Spectral gap of a quantum graph with eight vertices and twelve wires

The wires are BE, EG of length 1; AC, BD, CE, CH, DF, DG, EF of length 2; AB, AD, FG of length 3. The Hamiltonian is −d²/dx², with ψ continuous and outgoing slopes that add up to zero at each vertex, so λ₁ = 0. Bound the gap λ₂. How far does it fall when a wire is cut at its midpoint?

Bounds are rounded outwards (lower ones down, upper ones up). Percentages and ratios come from the printed bounds.

Cutting CH disconnects the graph, so rearrangement compares it only with an interval of the same length 25 (Nicaise): λ₂ ≥ π²/625 ≥ 0.0157.

From above, take ψ linear on each wire, with A = 3, B = −1, C = 6, D = −3, E = −1, F = −4, G = −3, H = 10.

wire | ℓ | ∫ψ′² | ∫ψ | ∫ψ²
AB | 3 | 16/3 | 3 | 7
AC | 2 | 9/2 | 9 | 42
AD | 3 | 12 | 0 | 9
BD | 2 | 2 | −4 | 26/3
BE | 1 | 0 | −1 | 1
CE | 2 | 49/2 | 5 | 62/3
CH | 2 | 8 | 16 | 392/3
DF | 2 | 1/2 | −7 | 74/3
DG | 2 | 0 | −6 | 18
EF | 2 | 9/2 | −5 | 14
EG | 1 | 4 | −2 | 13/3
FG | 3 | 1/3 | −21/2 | 37
all | 25 | 197/3 | −5/2 | 317

With its mean removed, λ₂ ≤ (197/3)/(317 − (−5/2)²/25) = 788/3801 ≤ 0.2074.

On all such functions, ∫ψ′² − 0.18∫ψ² has the diagonal (0.6867, 1.473, 1.14, 1.293, 2.64, 0.9133, 1.473, 0.38) and the off-diagonals −1.03 for ℓ = 1, −0.56 for ℓ = 2 and −0.4233 for ℓ = 3. Of its pivots 0.687, 1.21, 0.585, −0.097, 25.1, 1.37, 2.21, 0.078, one is negative, so these functions' gap exceeds 0.18. The rest of a general ψ vanishes at the vertices, adds its energy without a cross term, and costs at least π²/9. By Cauchy–Schwarz, 1/λ₂ ≤ 1/0.18 + 9/π², so λ₂ ≥ 0.1546. Dividing the wires into equal elements, the same two arguments give:

length | nodes | lower | upper | width/upper | time
1 | 21 | 0.1904 | 0.1943 | 2.0% | 1 ms
1/2 | 46 | 0.19098 | 0.19192 | 0.49% | 2 ms
1/4 | 96 | 0.19110 | 0.19134 | 0.13% | 6 ms
1/8 | 196 | 0.191139 | 0.191198 | 0.031% | 20 ms

On a wire of length ℓ, a solution of energy k² is fixed by its end values, which allows an exact count. The number of levels below k² is Σ⌊kℓ/π⌋ plus the number of negative Gaussian pivots of the vertex matrix with diagonal Σ cot kℓ and off-diagonals −1/sin kℓ.

Here every kℓ is below π, so only the pivots count.

k | pivots, A to H | count
0.4372 | 1.37, 2.46, 0.869, −3.61, 10.4, 2.29, 3.57, 5.3×10⁻⁵ | 1
0.43721 | 1.37, 2.46, 0.868, −3.62, 10.4, 2.29, 3.57, −2.8×10⁻⁵ | 2

The count alone gives 0.1911438 ≤ λ₂ ≤ 0.1911526, and its lower bound is 12 times the first one.

A cut only removes a constraint, so it cannot raise λ₂. The same count is repeated for each wire that lies on a loop.

cut | trial ψ at its vertices | new λ₂ ≥ | new λ₂ ≤ | change of midpoint
CE | 6, −1 | 0.078124 | 0.078126 | −59%
AD | 3, −3 | 0.12304 | 0.12305 | −36%
AB | 3, −1 | 0.14617 | 0.14618 | −24%
AC | 3, 6 | 0.11048 | 0.11049 | −42%
EF | −1, −4 | 0.15919 | 0.15920 | −17%
BD | −1, −3 | 0.17740 | 0.17741 | −7.2%
EG | −1, −3 | 0.14927 | 0.14928 | −22%
DF | −3, −4 | 0.17236 | 0.17237 | −9.8%
FG | −4, −3 | 0.18829 | 0.18830 | −1.5%
BE | −1, −1 | 0.17929 | 0.17930 | −6.2%
DG | −3, −3 | 0.18876 | 0.18877 | −1.2%

Among these, the largest fall is 59%, for CE.